Antiferromagnetic spin-1 bosons on the ABAB chain at filling 1

Each site of the infinite ABAB chain (sites of two types alternate) holds any number of spin-1 bosons, with Cartesian components a, b, c, total number n and total spin S. An A site (1/2 of all) has 2 neighbours, and a B site has 2 neighbours.
H = −Σ_⟨ij⟩ K_ij + Σ u_i, with K_ij = a_i†a_j + b_i†b_j + c_i†c_j + h.c. and u = 10n(n − 1) + 2(S² − 2n), to which B sites add 4n.
Bound e, the lowest energy per site at mean density ⟨n⟩ = 1.

Bounds and percentage ranges are rounded outwards (lower ends down, upper ends up). Gaps and other percentages come from the printed numbers.

Anderson's bound writes H as a sum of overlapping cluster Hamiltonians h, each at least its lowest level. A chemical potential handles the density: replacing u by v = u − 4n shifts e by −4. Each h conserves N = Σ n, so small N can be diagonalized (levels at or near the minimum are rounded down, to certified floors). For the tail of large N, h is bounded by a sum of one-site floors, since ±K_ij ≤ n_i + n_j, and S² ≥ 0 gives u ≥ −14n + 10n² before the shift on B.
A bond, from A to B, has h = −K₁₂ + ½v₁ + ½v₂. For N = 0…3 the lowest levels are 0, −2.414, −2.6602, 1.416. For whole n the floor is 5n² − 10n ≥ 8n − 16 on A and 5n² − 8n ≥ 8n − 12 on B, so h ≥ 8N − 28, which is at least 4 from N = 4 on. So e ≥ 4 − 2.6602 ≥ 1.339.

Trial states bound e from above. The best Gutzwiller product of one-site states that was found has n = 1. On-site energy 2 and hopping 0 give e ≤ 2.000. Products of clusters of 2 sites, holding 1/2 of the bonds, give 1.820. A pair gas starts from n = 1 everywhere, each site in its lowest state, with energy 2. Exciting a bond to the normalized first-order correction to its two sites costs Δ = 13.25, with matrix element τ = 1.781. Let ψ be the square root of a distribution that excites disjoint bonds with weight y² each, y = 0.13. As ψ ≥ 0 and no off-diagonal element of H is positive, other hops can be dropped, and a bond that is excited with probability w adds at most w(Δ − 2τ/y). The monomer–dimer recursion gives w ≥ 0.01608. With 1 bond per site that adds at most −0.227, so e ≤ 1.773. Matrix-product states of bond dimension 2, 4 and 8 give 1.855, 1.754 and 1.739.

In the table, a cluster's bonds first have equal weights within a class, each with its share of its ends. Then each u, n and bond gets its own weight. The chemical potential is optimized for every entry. Sectors up to the listed N are certified one by one, on symmetric states, which hold the lowest level by Perron–Frobenius. A star is all the bonds at one site. Gaps from the reweighted bounds to 1.739 are relative to T = 0.514, the size of the hopping energy in the matrix-product state.
clusters | sites | N ≤ | states in the largest sector | e ≥ (equal) | e ≥ (reweighted) | gap | seconds
bonds | 2 | 11 | 4368 | 1.339 | 1.339 | 78% | 0.4
stars | 3, 3 | 7 | 3312 | 1.617 | 1.661 | 15% | 1
4 consecutive sites | 4 | 10 | 352716 | 1.628 | 1.688 | 9.9% | 200

Once averaged over the lattice's symmetries, a state has the same ⟨n⟩, ⟨u⟩ and ⟨K⟩ throughout each class, and reweighting exploits that. The optimum of the equally weighted 4 consecutive sites has these uncertified averages:
part | averages | its best share of the class's u or K
α: 1 B site of degree 1 | ⟨n⟩ = 0.97, ⟨u⟩ = 4.03 | 0.04
β: 1 A site of degree 2 | ⟨n⟩ = 1.04, ⟨u⟩ = 0.68 | 0.92
γ: 1 B site of degree 2 | ⟨n⟩ = 0.96, ⟨u⟩ = 4.06 | 0.96
δ: 1 A site of degree 1 | ⟨n⟩ = 1.03, ⟨u⟩ = 0.54 | 0.08
1 bond α–β | ⟨K⟩ = 0.87 | 0.25
1 bond β–γ | ⟨K⟩ = 0.41 | 0.49
1 bond γ–δ | ⟨K⟩ = 0.86 | 0.26
After reweighting, ⟨u⟩ = 4.04 to 4.05 on B sites, ⟨u⟩ = 0.58 on A sites and ⟨K⟩ = 0.63 on bonds. Leaving the weights of n, of u or of the bonds unoptimized gives 1.665, 1.660 or 1.640. With all weights free, also making equivalent sites agree on every P(n) up to n = 4 gives 1.692. Thus 1.692 ≤ e ≤ 1.739, and the Gutzwiller bound is too high by 50% to 60% of T.

With the hopping scaled by s, using reweighted stars:
s | e ≥ | Gutzwiller e ≤
1/4 | 1.979 | 2.000
1/2 | 1.917 | 2.000
3/4 | 1.811 | 2.000
5/4 | 1.469 | 2.000
3/2 | 1.239 | 1.967
2 | 0.682 | 1.685
As e is concave in s, the true hopping energy at s = 1 is at least (1.239 − 1.739)/0.5 = −1 and at most (1.739 − 1.917)/0.5 = −0.356.